Free energy of the lattice gas with at most three particles to a bond on the honeycomb lattice

The infinite honeycomb lattice has sites A and B in each cell (x,y). The bonds are A–B, A–B(−1,0), A–B(0,−1) and their translates, where a bare letter means cell 0. Each site holds n = 0 to 3 particles, and cᵢⱼ is 1 if nᵢ + nⱼ > 3 and otherwise 0. The Boltzmann weight has a factor (1 − cᵢⱼ) for each bond and 8^nᵢ for each site. Z sums these weights on a box of N sites with free boundaries. Bound p = lim (ln Z)/N, which is −βf per site.

Bounds are rounded outwards (lower ones down, upper ones up). Gaps and percentages come from the printed numbers, unless stated otherwise.

Give the states 0, 1, 2, 3 independent probabilities (1, 0, 0, 0) on A; (1/398, 5/398, 22/199, 174/199) on B, which breaks no exclusion. By Gibbs–Bogoliubov, p is at least any state's entropy plus its mean log weight, here 0.2154 + 1.4284 ln 8, so p ≥ 3.1856.

Order the sites by y, then x, then letter, and write the weight as a product of one factor W per site, which depends on that site and on a few earlier ones, its shield. Summing over the last site turns its W into a number R(shield), and so on backwards, so each site multiplies Z by between min R and max R. Moving a positive factor from some sites in one W to their translates in another leaves p unchanged, and can make R more even. Each site is numbered 0, and its shield 1, 2, … is the first k of its list, but always includes those before the semicolon, with which it interacts.
A: B(−1,0), B(0,−1); B(1,−1), B(2,−1), B(3,−1)
B: A; B(1,−1), B(−1,0), B(2,−1), B(3,−1)
States that break an exclusion within the shield cannot occur, and are left out.

With nothing moved, only the sites that interact with site 0 matter.
A: W = (1 − c₀₁)(1 − c₀₂) · 8^n₀, so R(00) = 1 + 8 + 64 + 512 = 585, R(01) = R(10) = R(11) = 1 + 8 + 64 = 73, R(02) = R(12) = R(20) = R(21) = R(22) = 1 + 8 = 9, and otherwise R = 1.
B: W = (1 − c₀₁) · 8^n₀, so R(0) = 1 + 8 + 64 + 512 = 585, R(1) = 1 + 8 + 64 = 73, R(2) = 1 + 8 = 9, R(3) = 1.
Hence 1 × 1 ≤ e^(2p) ≤ 585 × 585, and 0.000 ≤ p ≤ 6.372.

At k = 1, move factors from 1 of A to 0 of B and 1 of B to 0 of A.
A: W = (1 − c₀₁)(1 − c₀₂) · 8^n₀ · (10/9)^n₁ · (2/17)^n₀ · (24/25)^(n₁²), so R(00) = 1 + 0.941 + 0.886 + 0.834 = 3.661, R(01) = 2.827, R(02) = 1.941, R(03) = 1.000, R(10) = R(11) = 3.015, R(12) = 2.071, R(13) = 1.067, R(20) = R(21) = R(22) = 2.035, R(23) = 1.049, and otherwise R = 0.9500.
B: W = (1 − c₀₁) · 8^n₀ · (9/10)^n₀ · (17/2)^n₁ · (25/24)^(n₀²), so R(0) = 1 + 7.5 + 61.0 + 539.0 = 608.5, R(1) = 8.500 + 63.750 + 518.799 ≈ 591.0, R(2) = R(3) = 72.25 + 541.88 ≈ 614.1.
Hence, rounding outwards, 0.9499 × 591.0 ≤ e^(2p) ≤ 3.661 × 614.2, and 3.165 ≤ p ≤ 3.860.

Next, arbitrary moved factors are optimized for each side separately, the lower one by a local search. The upper bound is then the Markov entropy decomposition, which replaces the entropy per site by that of a site given its shield. Gaps are relative to Δ ≈ 3.26, the midpoint of the best bounds.
k | shield states | p ≥ | p ≤ | gap/Δ | time
1 | 20 | 3.185 | 3.436 | 7.7% | 0.3 s
2 | 32 | 3.243 | 3.311 | 2.1% | 0.3 s
3 | 104 | 3.243 | 3.308 | 2.0% | 0.4 s
4 | 416 | 3.243 | 3.282 | 1.2% | 0.6 s
5 | 1,664 | 3.243 | 3.279 | 1.1% | 5 s

Adding B(1,−1) for B at k = 2 divides the gap by 3.7, while adding B(1,−1) for A and B(−1,0) for B at k = 3 removes 4.4% of it. The table's lower bounds first beat the product state's at k = 2. The Bethe approximation, 3.2394, lies 0.11% of Δ below the best lower bound. At k = 4, the upper bound is 6.372 with nothing moved, 3.436 with one-site factors, 3.298 with pairs and 3.282 with triples, as with all factors. Leaving one site that doesn't interact with site 0 out of a k = 4 shield raises the unrounded upper bound by these shares of Δ: for A, B(1,−1) 0.85%, B(2,−1) 0.0020%; for B, B(1,−1) 4.7%, B(−1,0) 0.81%, B(2,−1) 0.81%.

The local distribution that attains the k = 5 upper bound has, uncertified, ⟨nᵢ⟩ = 1.330, against 1.428 in the product state. With the weight 8^(nᵢ) changed to w^(nᵢ), w = 32/5 gives p ≤ 2.987 and w = 10 gives p ≤ 3.580. As p is convex in ln w, with slope ⟨nᵢ⟩, chords to p ≥ 3.243 prove 1.14 ≤ ⟨nᵢ⟩ ≤ 1.52, averaged over sites. For the entropy s = p − ⟨nᵢ⟩ ln(8) that means 0.08 ≤ s ≤ 0.91, out of ln 4 = 1.386.